Thermal correlation of the spin-½ XYZ model on the dual bow-tie lattice with two types of bond at T = 20

The infinite dual bow-tie lattice has sites A, B and C in each cell (x,y). With a bare letter meaning cell 0, the bonds of type 1 are the translates of A–B, A–C(0,−1) and B–C; those of type 2 are the translates of A–B(1,0) and B–C(−1,0). Each site has Pauli matrices X, Y, Z, and H is the sum of −XᵢXⱼ − 2 YᵢYⱼ − 4 ZᵢZⱼ over bonds of type 1 and −(1/2) XᵢXⱼ − YᵢYⱼ − 2 ZᵢZⱼ over bonds of type 2. Bound ⟨Z₁Z₂⟩, where spin 1 is on A and spin 2 is on B, in any equilibrium state at temperature T = 20 that has all of H's symmetries.

Bounds are rounded outwards (lower ones down, upper ones up), unless marked "about". Gaps come from the printed numbers.

In equilibrium no local operator a can lower the free energy, which gives the energy–entropy balance ⟨a†[H,a]⟩/T ≥ ⟨a†a⟩ ln(⟨a†a⟩/⟨aa†⟩). The right side is convex, and so at least its tangent (1 + t)⟨a†a⟩ − c⟨aa†⟩ whenever c ≥ eᵗ.

Number the nearby sites 3 = C(0,−1), 4 = B(1,0), 5 = C, 6 = A(−1,0), 7 = C(−1,0). Then [H, X₁] = 4iZ₁Y₂ − 8iY₁Z₂ + 4iZ₁Y₃ − 8iY₁Z₃ + 2iZ₁Y₄ − 4iY₁Z₄ and [H, Z₁] = 2iY₁X₂ − 4iX₁Y₂ + 2iY₁X₃ − 4iX₁Y₃ + iY₁X₄ − 2iX₁Y₄, and so on. Symmetry, with complex conjugation, reduces the averages needed below to m₁ = ⟨Z₁Z₂⟩, m₂ = ⟨X₁X₂⟩, m₃ = ⟨Y₁Y₂⟩, m₄ = ⟨Y₁Y₄⟩, m₅ = ⟨Z₁Z₄⟩, m₆ = ⟨Z₁Z₅⟩, m₇ = ⟨Z₁Z₆⟩, m₈ = ⟨Z₁Z₇⟩, m₉ = ⟨X₁X₄⟩, m₁₀ = ⟨Y₁Y₃⟩, m₁₁ = ⟨X₁X₃⟩, m₁₂ = ⟨Z₁Z₃⟩, m₁₃ = ⟨Z₂Z₃⟩ and m₁₄ = ⟨Z₂Z₄⟩. Each inequality is scaled to whole numbers.

For a lower bound:
a = −iY₂ − Z₁X₂ has ⟨a†a⟩ = 2 − 2m₁, ⟨aa†⟩ = 2 + 2m₁ and ⟨a†[H,a]⟩ = −16 + 32m₁ + 6m₂ + 8m₃ + 6m₄ + 16m₅ − 16m₆ − 8m₇ − 8m₈ + 3m₉ + 4m₁₀ + 2m₁₁, and with t = 1/2, c = 5/3 gives −28 + 476m₁ + 18m₂ + 24m₃ + 18m₄ + 48m₅ − 48m₆ − 24m₇ − 24m₈ + 9m₉ + 12m₁₀ + 6m₁₁ ≥ 0.
The positive operator (1 + Z₂Z₅)(1 + Z₁Z₅) gives 1 + 2m₁ + m₆ ≥ 0.
Added with weights 1, 39, these make 11 + 554m₁ + 18m₂ + 24m₃ + 18m₄ + 48m₅ − 9m₆ − 24m₇ − 24m₈ + 9m₉ + 12m₁₀ + 6m₁₁ ≥ 0. As no m exceeds 1 in size, m₁ ≥ −203/554, about −0.366.

For an upper bound:
a = X₁Z₂ − iY₁ has ⟨a†a⟩ = 2 + 2m₁, ⟨aa†⟩ = 2 − 2m₁ and ⟨a†[H,a]⟩ = 16 + 16m₁ + 6m₂ + 6m₄ + 8m₅ + 3m₉ + 4m₁₀ + 2m₁₁ + 16m₁₂ + 16m₁₃ + 8m₁₄, and with t = 3/2, c = 9/2 gives 96 − 264m₁ + 6m₂ + 6m₄ + 8m₅ + 3m₉ + 4m₁₀ + 2m₁₁ + 16m₁₂ + 16m₁₃ + 8m₁₄ ≥ 0.
The positive operator (1 − X₁X₄)(1 − Y₁Y₄) gives 1 − m₄ − m₅ − m₉ ≥ 0.
The positive operator (1 − Z₂Z₃)(1 − Z₁Z₃) gives 1 + m₁ − m₁₂ − m₁₃ ≥ 0.
Added with weights 1, 3, 14, these make 113 − 250m₁ + 6m₂ + 3m₄ + 5m₅ + 4m₁₀ + 2m₁₁ + 2m₁₂ + 2m₁₃ + 8m₁₄ ≥ 0. As no m exceeds 1 in size, m₁ ≤ 29/50, about 0.580.

Imposing this for every a on k connected sites, at 12 equally spaced t up to ±0.6875, with stationarity and positive density matrices on k + 1 sites, is a semidefinite program. Gaps are relative to a 14-site cluster's uncertified 0.19.
k | shapes of k sites | unknown averages | m₁ ≥ | m₁ ≤ | gap | time
1 | 2 | 9 | −0.803 | 1.000 | 949% | 0.2 s
2 | 3 | 27 | 0.048 | 0.382 | 176% | 0.3 s
3 | 7 | 390 | 0.119 | 0.287 | 88% | 13 s

At k = 3, the range is [−1.000, 1.000] without the balance inequalities, [0.113, 0.754] with only the negative t, [0.104, 0.288] with only the positive t, and [0.117, 0.297] with four t up to ±0.5625. Leaving out stationarity changes neither end by as much as 0.001. At other temperatures, with the t spaced to suit, it is [0.045, 0.054] at T = 80, [0.080, 0.116] at T = 40, [0.122, 0.681] at T = 10 and [0.072, 0.972] at T = 5.